The third electron miniband of an InGaAs-based superlattice with eight layers in 37.2 nm

At zero in-plane momentum, an electron's envelope u(z) has H = −(d/dz) p (d/dz) + V, with p = (38.1/m) meV nm² for a relative mass m. These model layers repeat without end:

layer | material | d (nm) | V (meV) | m
1 | In0.52Al0.48As | 1 | 520 | 0.075
2 | In0.53Ga0.47As | 8 | 0 | 0.043
3 | In0.52Al0.48As | 2 | 520 | 0.075
4 | In0.53Ga0.47As | 8 | 0 | 0.043
5 | In0.52Al0.48As | 2 | 520 | 0.075
6 | In0.53Ga0.47As | 8 | 0 | 0.043
7 | In0.52Al0.48As | 1.2 | 520 | 0.075
8 | In0.53Ga0.47As | 7 | 0 | 0.043

Enclose miniband 3 for all Bloch vectors, in meV.

All bounds are rounded outwards (lower ones down, upper ones up). Widths, gaps and percentages come from the printed bounds.

A free (Neumann) cut lets u jump, so it can only lower the levels. A hard (Dirichlet) one forces u = 0, and can only raise them. Neither leaves any dependence on the Bloch vector. Cutting all eight interfaces leaves boxes with levels V + p(jπ/d)², from j = 0 if free and j = 1 if hard. Here p ≈ 508.0, 886.0, 508.0, 886.0, 508.0, 886.0, 508.0, 886.0 and pπ²/d² ≈ 5014, 136.6, 1253, 136.6, 1253, 136.6, 3482, 178.5. Rounded outwards, the free levels start 0, 0, 0, 0 and the hard ones 137, 137, 137, 179.

Cutting through the middles of layers 1, 3, 5 and 7 leaves four wells.

between layers | lowest free levels ≥ | lowest hard levels ≤
1 and 3 | 48.3, 219.0 | 85.8, 348.4
3 and 5 | 56.8 | 77.9, 317.8
5 and 7 | 50.8, 222.9 | 83.7, 340.2
7 and 1 | 50.7, 250.4 | 115.1

Sorted, these put miniband 3 in [50.8, 85.8] and miniband 4 above 56.8, which doesn't separate them.

Each level is certified by a count. A layer's solution with end values u and w gives ⟨H − E⟩ = a(u² + w²) − 2buw, where q = √(|E − V|/p), a = pq cot qd and b = pq/sin qd (hyperbolic if E < V). Adding these forms gives an exact Schur complement, a cyclic matrix in which neighbouring interfaces couple by −b (the last by +b if u is antiperiodic). So the levels below E number Σ ⌊qd/π⌋, over layers with E > V, plus that matrix's negative pivots (Wittrick–Williams).

By Floquet theory the bottom of miniband 3 is the third periodic level. At E = 67.3, with p and q unrounded in the later columns:

layer | E − V | q | qd | a | b
1 | −452.7 | 0.9440 | 0.944 | 650.63 | 439.72
2 | 67.3 | 0.2756 | 2.205 | −179.55 | 303.10
3 | −452.7 | 0.9440 | 1.888 | 502.05 | 148.59
4 | 67.3 | 0.2756 | 2.205 | −179.55 | 303.10
5 | −452.7 | 0.9440 | 1.888 | 502.05 | 148.59
6 | 67.3 | 0.2756 | 2.205 | −179.55 | 303.10
7 | −452.7 | 0.9440 | 1.133 | 590.60 | 344.73
8 | 67.3 | 0.2756 | 1.929 | −91.47 | 260.76

From the interface before layer 1, the diagonal is 559.16, 471.08, 322.50, 322.50, 322.50, 322.50, 411.05, 499.13 and the corner entry −260.76. These rounded entries have pivots 559, 125, −411, 376, 78.3, 40.6, −1851, 1.7, of the same signs as the exact ones, so the count is 0 + 2 = 2 and the bottom is above 67.3.

The top of miniband 3 is the third antiperiodic level. At E = 73.2:

layer | E − V | q | qd | a | b
1 | −446.8 | 0.9378 | 0.938 | 648.87 | 440.52
2 | 73.2 | 0.2874 | 2.299 | −227.28 | 341.34
3 | −446.8 | 0.9378 | 1.876 | 499.34 | 149.54
4 | 73.2 | 0.2874 | 2.299 | −227.28 | 341.34
5 | −446.8 | 0.9378 | 1.876 | 499.34 | 149.54
6 | 73.2 | 0.2874 | 2.299 | −227.28 | 341.34
7 | −446.8 | 0.9378 | 1.125 | 588.58 | 345.62
8 | 73.2 | 0.2874 | 2.012 | −120.27 | 281.64

From the interface before layer 1, the diagonal is 528.60, 421.59, 272.06, 272.06, 272.06, 272.06, 361.30, 468.31 and the corner entry 281.64. These rounded entries have pivots 529, 54.5, −1867, 284, −138, 434, 92.8, −38.1, of the same signs as the exact ones, so the count is 0 + 3 = 3 and the top is below 73.2.

Bisecting on the same count gives the levels for each choice of cut:

cut at | bottom ≥ | top ≤ | excess over the last row's width | time
every interface | 0 | 137 | 2258% | –
every barrier | 50.8 | 85.8 | 502% | 0.6 s
middle of layer 1 only | 66.3 | 81.5 | 162% | 0.1 s on average
middle of layer 2 only | 64.7 | 84.3 | 237% | –
middle of layer 3 only | 66.18 | 74.23 | 39% | –
middle of layer 4 only | 67.1 | 92.4 | 335% | –
middle of layer 5 only | 64.97 | 73.79 | 52% | –
middle of layer 6 only | 64.4 | 87.2 | 292% | –
middle of layer 7 only | 67.2 | 79.8 | 117% | –
middle of layer 8 only | 67.19 | 73.13 | 2.2% | –
no cut | 67.31 | 73.12 | – | 0.1 s

The free cut in layer 5 loses about 2.3 at the bottom. Adding γu² just after it and subtracting γu² just before it changes nothing in the uncut crystal, but makes the bound 66.89 at γ = −380, 67.31 at γ = −750 and 66.99 at γ = −1500 meV nm. These γ are chosen from the uncut crystal's edge state, as about half, once and twice its p(du/dz)/u ≈ −750 there.

With no cut, the bottom is also at most 67.32 and the top at least 73.11, so the width lies in [5.79, 5.81]. Miniband 2 ends in [64.41, 64.42], so the gap below lies in [2.89, 2.91]. Miniband 4 starts in [92.40, 92.41], so the gap above lies in [19.28, 19.30].